Enclosing the natural occupation numbers of cyclic O₃

O₃ is an equilateral triangle in the yz plane with a vertex on the z axis. It has O–O = 1.43 Å. Ĥ is the Coulomb Hamiltonian of 16 electrons (8 more are frozen) in 11 orbitals: 2e′⁴ 1a₂″² 3a₁′² 3e′⁴ 1e″⁴ of Hartree–Fock (RHF) in cc-pVDZ, and the 3 virtual combinations closest to the STO-3G space. Its rounded integrals define a finite-basis problem, not the continuum one. Energies are in mEh, with totals counted from E(RHF) = −224.252 Eh. The Fock levels are 2e′ −1238, 1a₂″ −802, 3a₁′ −733, 3e′ −646, 1e″ −552, 1a₂′ 149 and 4e′ 283. Percentages are uncertified weights of vectors in excitations i → a of the RHF determinant (only the largest are listed).

ψ is the lowest of 2351 ¹A₁ states (in C₂v), and n₁ ≥ … ≥ n₁₁ are the eigenvalues of its spin-summed one-electron density matrix. Given sharp floors L under its energy and β under the next level, bound them from the energies E and occupations of trial states φ: configuration interaction truncated by excitation rank. Bounds are rounded outwards. Widths are taken from the printed bounds; other table entries, intermediate steps and diagnostics use unrounded values.

As an exception, sums of occupations come from their rounded bounds. The margin (±) from Weyl's inequality is rounded up.

The second ¹A₁ level (62% 1e″² → 1a₂′²), rounded down, is β = 179. A verified Cholesky factorization of Ĥ − β plus a rank-one term proves that only ψ lies below it (this step needs the whole matrix, and is not timed below). A converged Temple bound gives L ≈ −179.38642. By Eckart, the angle between φ and ψ has sin²θ ≤ (E − L)/(β − L). Half of any orbital's occupation is a probability, sin²α, and no measurement separates two states by more than their angle, so α moves by at most θ. By min–max this holds for each n_k.

CISD lies 13.238 above L, so θ ≤ arcsin √(13.238/358.386) ≈ 0.1934. Its n₉ = 0.0927 has α = 0.2170, so ψ's lies between 2 sin²(0.2170 − θ) and 2 sin²(0.2170 + θ), in [0.001, 0.319]. Its n₈ = 1.9293 has α = 1.3816, so ψ's lies between 2 sin²(1.3816 − θ) and 2, in [1.721, 2]. Weyl's inequality with the trace distance gives only n₉ = 0.0927 ± 0.385, which does not even prove it positive. The last column divides by the uncertified true n₉ = 0.114.
φ | dimension | ms to find φ | E − L | θ ≤ | true θ (uncertified) | n₈ of φ | of ψ | n₉ of φ | of ψ | width/n₉
RHF | 1 | <0.1 | 179 | 0.786 | 0.36 | 2 | [0.998, 2] | 0 | [0, 1.002] | 8.8
CISD | 97 | 2 | 13.2 | 0.194 | 0.081 | 1.9293 | [1.721, 2] | 0.0927 | [0.001, 0.319] | 2.8
CISDT | 448 | 16 | 9.72 | 0.166 | 0.070 | 1.9266 | [1.754, 1.999] | 0.0974 | [0.006, 0.287] | 2.5
CISDTQ | 1271 | 440 | 0.245 | 0.0262 | 0.0085 | 1.9137 | [1.891, 1.934] | 0.1131 | [0.090, 0.139] | 0.43
CISDTQ5 | 2033 | 2100 | 0.179 | 0.0224 | 0.0073 | 1.9136 | [1.894, 1.931] | 0.1132 | [0.093, 0.135] | 0.37

With CISDTQ5's θ ≤ 0.0224:
occupation | φ's natural orbital | in φ | α | in ψ
n₁ | 100% 1a₂″ | 1.9990 | 1.5484 | [1.9959, 2]
n₂, n₃ | 100% 1e″ | 1.9966 | 1.5298 | [1.9920, 1.9994]
n₄, n₅ | 98% 2e′ | 1.9956 | 1.5238 | [1.9904, 1.9988]
n₆ | 100% 3a₁′ | 1.9420 | 1.3997 | [1.926, 1.957]
n₇, n₈ | 98% 3e′ | 1.9136 | 1.3614 | [1.894, 1.931]
n₉ | 100% 1a₂′ | 0.1132 | 0.2403 | [0.093, 0.135]
n₁₀, n₁₁ | 100% 4e′ | 0.0671 | 0.1841 | [0.051, 0.085]

The weak occupations, from n₉ on, add up to [0.19, 0.31], while 16 less the others gives [0.18, 0.33]. Between 0.02 and 1.98, a common rule for choosing active orbitals, lie n₆ to n₁₁, and provably no others. Lowering L by 0.1 would widen n₉ to [0.088, 0.141], by 1 to [0.066, 0.172] and by 10 to [0.010, 0.314].

Varying O–O, with new orbitals, CISDTQ5 gives:
O–O | E − L | β − L | θ ≤ | n₈ of φ | of ψ | n₉ of φ | of ψ
1.20 Å | 0.0124 | 645 | 0.00439 | 1.9627 (3e′) | [1.9603, 1.9651] | 0.0531 (1a₂′) | [0.0503, 0.0560]
1.43 Å | 0.179 | 358 | 0.0224 | 1.9136 (3e′) | [1.894, 1.931] | 0.1132 (1a₂′) | [0.093, 0.135]
1.70 Å | 1.61 | 176 | 0.0959 | 1.8179 (3e′) | [1.693, 1.913] | 0.2238 (1a₂′) | [0.117, 0.359]
1.90 Å | 4.60 | 98 | 0.219 | 1.6997 (3e′) | [1.330, 1.937] | 0.3508 (1a₂′) | [0.089, 0.735]
2.30 Å | 7.25 | 21 | 0.630 | 1.3041 (3e′) | [0.187, 2] | 0.7036 (1a₂′) | [0, 1.818]